Critical couplings of the Gaussian shell of radius 1 in four dimensions, from Birman–Schwinger traces

In the continuum in four dimensions, H = −∇² − g v(r) (ħ = 1, mass ½), with v(r) = e^(−(r − 1)²). Bound states with ℓ = 0 appear at couplings g₁ < g₂ < …. Bound the first two from the sums Tₙ = Σⱼ gⱼ⁻ⁿ, then repeat for ℓ = 1 and for ℓ = 2.

Bounds are rounded outwards (lower ones down, upper ones up). Percentages come from the printed numbers.

At zero energy the radial function is f, with f″ + 3f′/r = −g v f and f(0) = 1. It decays when the Jost function D(g) = f(∞) vanishes. Expanding f = Σ(−g)ⁿfₙ gives f₀ = 1 and fₙ₊₁(r) = ∫₀^r s v(s) [1 − (s/r)²] fₙ(s) ds/2, and these nested integrals were enclosed with piecewise Taylor polynomials in 0.3 s. With D = Σ(−g)ⁿdₙ:

d₁ = ∫ r v dr/2 ≈ 0.9084954
d₂ ≈ 0.2224525, d₃ ≈ 0.02498593, d₄ ≈ 0.001607539, d₅ ≈ 0.00006699081, d₆ ≈ 1.955398×10⁻⁶

Decimals are shown rounded, and later steps use unrounded values. D is the determinant Π(1 − g/gⱼ) of a positive kernel, so T₁ = d₁, T₂ = d₁T₁ − 2d₂, and so on by Newton's identities:

T₂ ≈ 0.82536387 − 0.44490504 ≈ 0.3804588
T₃ ≈ 0.3456451 − 0.2020971 + 0.07495778 ≈ 0.2185058
T₄ ≈ 0.1985115 − 0.08463403 + 0.02269960 − 0.006430157 ≈ 0.1301469
T₅ ≈ 0.07801135, T₆ ≈ 0.04681853

Positivity means Tₙ^(−1/n) < g₁ < Tₙ₋₁/Tₙ. By Bonferroni's inequalities, the first zero of D cut off at order n is a lower bound for odd n and an upper one for even n. A validated node count gives 1.66572375 < g₁ < 1.66572376, and brackets give each printed bound's relative error, from the middle of that interval.

n | Tₙ^(−1/n) | Tₙ₋₁/Tₙ | zero at order n
1 | 1.10 (34%) | none | 1.10 (34%)
2 | 1.621 (2.7%) | 2.39 (43%) | none
3 | 1.6602 (0.33%) | 1.742 (4.6%) | 1.635 (1.8%)
4 | 1.66491 (0.049%) | 1.679 (0.80%) | 1.6681 (0.14%)
5 | 1.66559 (0.0080%) | 1.6684 (0.16%) | 1.66560 (0.0074%)
6 | 1.665700 (0.0014%) | 1.66625 (0.032%) | 1.6657280 (0.00025%)

Four traces also define a 2×2 Ritz problem, (T₁ − gT₂)(T₃ − gT₄) = (T₂ − gT₃)², or g² − 19.82500g + 30.36122 = 0. Its roots G₁ ≈ 1.67257 and G₂ ≈ 18.152 give g₁ ≤ 1.6726, 1.9 times closer than T₃/T₄, and g₂ ≤ 18.2. Taking G₂⁻⁴ ≈ 9.21×10⁻⁶ out of T₄ raises that trace's bound from 1.664912 to g₁ ≥ 1.664942, which removes 3.7% of its error. Taking G₁⁻² ≈ 0.35746 out of T₂ gives g₂ ≥ 6.59, which is 18% below the node count's g₂ ≈ 7.9975.

For ℓ = 1, the kernel is [1 − (s/r)⁴]/4:
d₁ = ∫ r v dr/4 ≈ 0.4542477
d₂ ≈ 0.07358942, d₃ ≈ 0.006163528, d₄ ≈ 0.0003159259
T₂ ≈ 0.20634097 − 0.14717884 ≈ 0.05916213
T₃ ≈ 0.02687426 − 0.03342782 + 0.01849058 ≈ 0.01193702
T₄ ≈ 0.0054223644 − 0.0043537069 + 0.0027997682 − 0.0012637036 ≈ 0.002604722
Then g² − 41.08816g + 165.5870 = 0, so 4.426 ≤ g₁ ≤ 4.530 and, from T₂, 9.7 ≤ g₂ ≤ 36.6.

For ℓ = 2, the kernel is [1 − (s/r)⁶]/6:
d₁ = ∫ r v dr/6 ≈ 0.3028318
d₂ ≈ 0.03645834, d₃ ≈ 0.002420526, d₄ ≈ 0.0001025918
T₂ ≈ 0.09170710 − 0.07291669 ≈ 0.01879041
T₃ ≈ 0.005690334 − 0.011040745 + 0.007261577 ≈ 0.001911166
T₄ ≈ 0.0005787618 − 0.0006850673 + 0.0007330122 − 0.0004103673 ≈ 0.0002163394
Then g² − 71.75559g + 547.0406 = 0, so 8.246 ≤ g₁ ≤ 8.68 and, from T₃, 13.8 ≤ g₂ ≤ 63.1.

In these two cases node counts give g₁ ≈ 4.4427 and 8.3288, and g₂ ≈ 12.968 and 19.020, so g₂/g₁ goes from 4.80 to 2.92 and 2.28. Bargmann's 1/T₁ now falls short of g₁ by 50% and 60%, and T₂^(−1/2) by 7.5% and 12%. These intervals don't order the second ℓ = 0 level and the first ℓ = 2 level, which the node count puts at g ≈ 7.9975 and 8.3288.